Two-electron density-matrix bounds for TiH₄, (8e, 10o)

The model geometry is Td, with these bond lengths in Å: each Ti–H 1.71. H is the Coulomb Hamiltonian of 8 electrons in the 10 natural orbitals of a ¹A₁ CASSCF/cc-pVDZ solution, with 9 inner orbitals (5 a₁, 2 b₁, 2 b₂) kept full. This finite model is defined by its integrals in double precision, and its lower bounds say nothing about the continuum.

Orbitals (C2v labels; main atomic weights; outer means beyond the valence shells):
1 (a₁): σ(Ti–H); H3/H4 1s 43%, H1/H2 1s 36%
2 (b₂): σ(Ti–H3, Ti–H4); H3/H4 1s 64%, Ti 3d 34%
3 (b₁): σ(Ti–H1, Ti–H2); H1/H2 1s 64%, Ti 3d 33%
4 (a₁): σ(Ti–H); H1/H2 1s 36%, Ti 3d 33%
5 (b₂): σ*(Ti–H3, Ti–H4); Ti 3d 57%, H3/H4 1s 35%
6 (a₁): σ*(Ti–H); Ti 3d 57%, H3/H4 1s 17%
7 (b₁): σ*(Ti–H1, Ti–H2); Ti 3d 57%, H1/H2 1s 34%
8 (a₁): σ*(Ti–H); Ti 4s 74%, H1/H2 1s 10%
9 (a₁), 10 (a₂): outer

The determinant Φ with occupations |2222000000⟩ lies at −850.5968 hartree. E is H's lowest singlet eigenvalue, in millihartree (mEh) from there, and −E will be called the correlation energy. How closely does each positivity condition bound E, and what does it forbid?

Energy bounds are rounded outwards (lower ones down, upper ones up). The gaps and percentages that follow come from the printed numbers, and are rounded down where marked ≥.

⟨H⟩ is linear in the one- and two-electron density matrices (the moments), so its minimum under conditions that every state obeys is a lower bound, here certified in interval arithmetic. The minimizing moments are called the optimum. With annihilators a, occupations n = a†a and their total N, ⟨B†B⟩ ≥ 0 for any linear combination B of monomials aa (D), a†a† (Q) or a†a (G). For aaa (T1) or a†aa (T2), the three-electron terms cancel in ⟨B†B + BB†⟩ ≥ 0. The moments are spin-invariant, and obey the sum rules ⟨X(N − 8)⟩ = ⟨XS_z⟩ = 0 for X = 1 or a†a. So the 8 electrons form 10 singlet and 18 triplet pairs, and the 12 holes 21 and 45. The 755 distinct moments fill blocks of these sizes.
operators | A₁ | A₂ | B₁ | B₂
D, Q, spin 0 | 22 | 9 | 12 | 12
D, Q, spin 1 | 12 | 9 | 12 | 12
G, spin 0 | 34 | 18 | 24 | 24
G, spin 1 | 34 | 18 | 24 | 24
T1, spin 1/2 | 93 | 73 | 82 | 82
T1, spin 3/2 | 24 | 32 | 32 | 32
T2, spin 1/2 | 284 | 220 | 248 | 248
T2, spin 3/2 | 117 | 105 | 114 | 114

H couples Φ by V = 132 mEh to a function with occupations |2211011000⟩ that lies Δ = 993 above it, so those two alone reach about Δ/2 − √(V² + Δ²/4) = −17. Full CI (3,588 ¹A₁ functions) gives a state Ψ with the leading weights |2222000000⟩ 0.890, |2211011000⟩ 0.014, |2121110000⟩ 0.014, |2022200000⟩ 0.013, |2202002000⟩ 0.013, |2220020000⟩ 0.0069 and occupations 1.973, 1.933, 1.932, 1.931, 0.067, 0.065, 0.065, 0.026, 0.005, 0.002. Ψ proves E ≤ −118.152 and is numerically exact, so a lower bound's gap to that is its own slack. Among cheaper upper bounds, CISD (97 functions) gives −106.0, CISDT (473 functions) gives −111.7 and CISDTQ (1,435 functions) gives −117.19.

In the ladder, Pauli caps each spin orbital at one electron. An eigenvalue is the least value of a condition's mean square over B with coefficients of norm 1, and the last column has those below −10⁻⁵ of the next two conditions, at each optimum.
conditions | E ≥ | gap | gap over −E | seconds | eigenvalues
D | −1520 | 1401.848 | 1186% | 0.6 | Q −2.4, G −8.3
D+Pauli | −1454 | 1335.848 | 1131% | 0.6 | Q −1.0, G −5.6
DQ | −506 | 387.848 | 328% | 0.6 | G −1.5, T1 −0.29
DG | −131.81 | 13.658 | 12% | 1.0 | Q −0.033, T1 −0.034
DQG | −129.91 | 11.758 | 10% | 1 | T1 −0.0070, T2 −0.013
DQG+T1 | −124.84 | 6.688 | 5.7% | 2.9 | T2 −0.0054
DQG+T2 | −118.790 | 0.638 | 0.54% | 18 | T1 −0.00002
DQG+T1+T2 | −118.789 | 0.637 | 0.54% | 21 | –

D alone lets orbital 1 [σ(Ti–H)] hold 3.68 electrons, and Pauli closes 4.7% of the D gap.

The D+Pauli optimum violates Q, for example on orbital 2 [σ(Ti–H3, Ti–H4)]. For B = a†₂↑a†₂↓, B†B = (1−n₂↑)(1−n₂↓) = 1 − n₂↑ − n₂↓ + n₂↑n₂↓ has the mean 0.018 in Ψ, but −0.848 in that optimum. In all, Q closes 71% of the D+Pauli gap. Imposing this inequality alone gives E ≥ −1451, or 0.3% of the gain from Q.

The DQ optimum violates G, for example on orbitals 1 [σ(Ti–H)], 2 [σ(Ti–H3, Ti–H4)], 3 [σ(Ti–H1, Ti–H2)] and 10 [outer]. Take B₁ = a†₂↑a₃↑ and B₂ = a†₁↑a₁₀↑.
rounded mean of | Ψ | DQ
B₁†B₁ = (1−n₂↑)n₃↑ = n₃↑ − n₂↑n₃↑ | 0.032 | 0.025
B₂†B₂ = (1−n₁↑)n₁₀↑ = n₁₀↑ − n₁↑n₁₀↑ | 0.000 | 0.007
B₁†B₂ = a†₃↑a₂↑a†₁↑a₁₀↑ = −a†₁↑a†₃↑a₁₀↑a₂↑ | 0.000 | 0.067
In the last column the cross term's size exceeds the Cauchy–Schwarz limit √(0.025×0.007) = 0.013. For B = B₁ − B₂, ⟨B†B⟩ = 0.025 + 0.007 − 2×0.067 = −0.102, against 0.032 in Ψ. In all, G closes 97% of the DQ gap. Imposing this 2×2 block alone gives E ≥ −504, or 0.5% of the gain from G. All of G on these 4 orbitals gives E ≥ −502, or 1.1% of that gain.

The DG optimum violates Q, for example on orbitals 1 [σ(Ti–H)], 3 [σ(Ti–H1, Ti–H2)] and 7 [σ*(Ti–H1, Ti–H2)]. Take B₁ = a†₇↑a†₇↓, B₂ = a†₃↑a†₃↓ and B₃ = a†₁↑a†₁↓.
rounded mean of | Ψ | DG
B₁†B₁ = (1−n₇↑)(1−n₇↓) = 1 − n₇↑ − n₇↓ + n₇↑n₇↓ | 0.9524 | 0.9447
B₂†B₂ = (1−n₃↑)(1−n₃↓) = 1 − n₃↑ − n₃↓ + n₃↑n₃↓ | 0.0188 | 0.0238
B₃†B₃ = (1−n₁↑)(1−n₁↓) = 1 − n₁↑ − n₁↓ + n₁↑n₁↓ | 0.0026 | 0.0110
B₁†B₂ = a₇↓a₇↑a†₃↑a†₃↓ = a†₃↑a†₃↓a₇↓a₇↑ | −0.1131 | −0.1146
B₁†B₃ = a₇↓a₇↑a†₁↑a†₁↓ = a†₁↑a†₁↓a₇↓a₇↑ | −0.0182 | −0.0285
B₂†B₃ = a₃↓a₃↑a†₁↑a†₁↓ = a†₁↑a†₁↓a₃↓a₃↑ | 0.0039 | −0.0098
For B = B₁ + 5B₂ + 5B₃, the last column gives ⟨B†B⟩ = 0.9447 + 25×0.0238 + 25×0.0110 − 10×0.1146 − 10×0.0285 − 50×0.0098 = −0.1063, against 0.3694 in Ψ. In all, Q closes 14% of the DG gap. Imposing this 3×3 block alone gains next to nothing. All of Q on these 3 orbitals gains next to nothing.

The DQG optimum violates T1, for example on orbitals 1 [σ(Ti–H)], 3 [σ(Ti–H1, Ti–H2)], 8 [σ*(Ti–H)] and 9 [outer]. Take B₁ = a₉↑a₃↑a₁↓, B₂ = a₈↑a₃↑a₁↓ and B₃ = a₈↓a₃↑a₁↑ (braces are anticommutators).
rounded mean of | Ψ | DQG
{B₁†, B₁} = n₁↓n₃↑n₉↑ + (1−n₁↓)(1−n₃↑)(1−n₉↑) = 1 − n₁↓ − n₃↑ − n₉↑ + n₁↓n₃↑ + n₁↓n₉↑ + n₃↑n₉↑ | 0.0045 | 0.0043
{B₂†, B₂} = n₁↓n₃↑n₈↑ + (1−n₁↓)(1−n₃↑)(1−n₈↑) | 0.0088 | 0.0017
{B₃†, B₃} = n₁↑n₃↑n₈↓ + (1−n₁↑)(1−n₃↑)(1−n₈↓) | 0.0063 | 0.0005
{B₁†, B₂} = [n₁↓n₃↑ − (1−n₁↓)(1−n₃↑)]a†₉↑a₈↑ = −(1 − n₁↓ − n₃↑)a†₉↑a₈↑ | −0.0012 | −0.0031
{B₁†, B₃} = [n₃↑ + (1−n₃↑)]a†₁↓a†₉↑a₈↓a₁↑ = a†₁↓a†₉↑a₈↓a₁↑ | 0.0009 | 0.0010
{B₂†, B₃} = [n₃↑ + (1−n₃↑)]a†₁↓a†₈↑a₈↓a₁↑ = a†₁↓a†₈↑a₈↓a₁↑ | 0.0003 | 0.0014
For B = B₁ + B₂ − B₃, the last column gives ⟨B†B + BB†⟩ = 0.0043 + 0.0017 + 0.0005 − 2×0.0031 − 2×0.0010 − 2×0.0014 = −0.0045, against 0.0148 in Ψ. In all, T1 closes 43% of the DQG gap. Imposing this 3×3 block alone gains next to nothing. All of T1 on these 4 orbitals gives E ≥ −129.88, or 0.6% of the gain from T1.

The DQG optimum violates T2, for example on orbitals 6 [σ*(Ti–H)], 7 [σ*(Ti–H1, Ti–H2)] and 8 [σ*(Ti–H)]. Take B₁ = a†₆↓a₇↑a₆↑ and B₂ = a†₈↓a₇↑a₆↑.
rounded mean of | Ψ | DQG
{B₁†, B₁} = n₆↑(1−n₆↓)n₇↑ + (1−n₆↑)n₆↓(1−n₇↑) = n₆↓ − n₆↑n₆↓ + n₆↑n₇↑ − n₆↓n₇↑ | 0.0146 | 0.0121
{B₂†, B₂} = n₆↑n₇↑(1−n₈↓) + (1−n₆↑)(1−n₇↑)n₈↓ | 0.0074 | −0.0001
{B₁†, B₂} = −[n₆↑n₇↑ − (1−n₆↑)(1−n₇↑)]a†₈↓a₆↓ = (1 − n₆↑ − n₇↑)a†₈↓a₆↓ | −0.0045 | −0.0053
The last column's −0.0001 for B₂ is already impossible, and the cross term makes it worse. For B = B₁ + 2B₂, ⟨B†B + BB†⟩ = 0.0121 − 4×0.0001 − 4×0.0053 = −0.0095, against 0.0262 in Ψ. In all, T2 closes 95% of the DQG gap. Imposing this 2×2 block alone gives E ≥ −129.88, or 0.3% of the gain from T2. All of T2 on these 3 orbitals gives E ≥ −129.82, or 0.8% of that gain.

The DQG+T1 optimum violates T2, for example on orbitals 2 [σ(Ti–H3, Ti–H4)], 4 [σ(Ti–H)], 5 [σ*(Ti–H3, Ti–H4)], 6 [σ*(Ti–H)] and 10 [outer]. Take B₁ = a†₁₀↓a₄↑a₂↑, B₂ = a†₁₀↓a₅↑a₄↑ and B₃ = a†₁₀↓a₆↑a₅↑.
rounded mean of | Ψ | DQG+T1
{B₁†, B₁} = n₂↑n₄↑(1−n₁₀↓) + (1−n₂↑)(1−n₄↑)n₁₀↓ = n₁₀↓ + n₂↑n₄↑ − n₂↑n₁₀↓ − n₄↑n₁₀↓ | 0.9336 | 0.9288
{B₂†, B₂} = n₄↑n₅↑(1−n₁₀↓) + (1−n₄↑)(1−n₅↑)n₁₀↓ | 0.0270 | 0.0293
{B₃†, B₃} = n₅↑n₆↑(1−n₁₀↓) + (1−n₅↑)(1−n₆↑)n₁₀↓ | 0.0028 | 0.0005
{B₁†, B₂} = −[n₄↑(1−n₁₀↓) − (1−n₄↑)n₁₀↓]a†₂↑a₅↑ = −(n₄↑ − n₁₀↓)a†₂↑a₅↑ | −0.0025 | −0.0044
{B₁†, B₃} = [(1−n₁₀↓) + n₁₀↓]a†₂↑a†₄↑a₆↑a₅↑ = a†₂↑a†₄↑a₆↑a₅↑ | 0.0261 | 0.0256
{B₂†, B₃} = −[n₅↑(1−n₁₀↓) − (1−n₅↑)n₁₀↓]a†₄↑a₆↑ = −(n₅↑ − n₁₀↓)a†₄↑a₆↑ | −0.0027 | −0.0039
For B = B₁ − 3B₂ − 23B₃, the last column gives ⟨B†B + BB†⟩ = 0.9288 + 9×0.0293 + 529×0.0005 + 6×0.0044 − 46×0.0256 − 138×0.0039 = −0.2324, against 1.0996 in Ψ. In all, T2 closes 90% of the DQG+T1 gap. Imposing this 3×3 block alone gains next to nothing. All of T2 on these 5 orbitals gives E ≥ −124.81, or 0.5% of the gain from T2.

The optima's moments, here and above, are uncertified. In this selection, n with no arrow counts both spins, and S is an orbital's spin.
rounded mean of | Ψ | DQG+T1+T2 | DQG+T1 | DQG | DQ
n₁ | 1.973 | 1.973 | 1.971 | 1.967 | 1.834
n₂ | 1.933 | 1.932 | 1.925 | 1.922 | 1.689
n₃ | 1.932 | 1.931 | 1.924 | 1.922 | 1.694
n₄ | 1.931 | 1.930 | 1.924 | 1.922 | 1.686
n₅ | 0.067 | 0.068 | 0.074 | 0.077 | 0.311
n₆ | 0.065 | 0.066 | 0.073 | 0.074 | 0.301
n₇ | 0.065 | 0.066 | 0.071 | 0.073 | 0.294
n₈ | 0.026 | 0.027 | 0.027 | 0.031 | 0.062
n₉ | 0.005 | 0.005 | 0.007 | 0.008 | 0.114
n₁₀ | 0.002 | 0.002 | 0.004 | 0.004 | 0.016
a†₅↑a†₅↓a₂↓a₂↑ | −0.114 | −0.115 | −0.121 | −0.128 | −0.295
a†₇↑a†₇↓a₃↓a₃↑ | −0.113 | −0.114 | −0.119 | −0.121 | −0.308
a†₆↑a†₆↓a₄↓a₄↑ | −0.084 | −0.085 | −0.094 | −0.112 | −0.303
S₄·S₆ | −0.012 | −0.011 | −0.012 | −0.010 | −0.038
S₃·S₄ | −0.011 | −0.012 | −0.011 | −0.011 | −0.001

So −118.789 ≤ E ≤ −118.152. CISD provably holds at least 106.0/129.91 ≥ 81.5% of the correlation energy by DQG, and 106.0/118.789 ≥ 89.2% by DQG+T1+T2.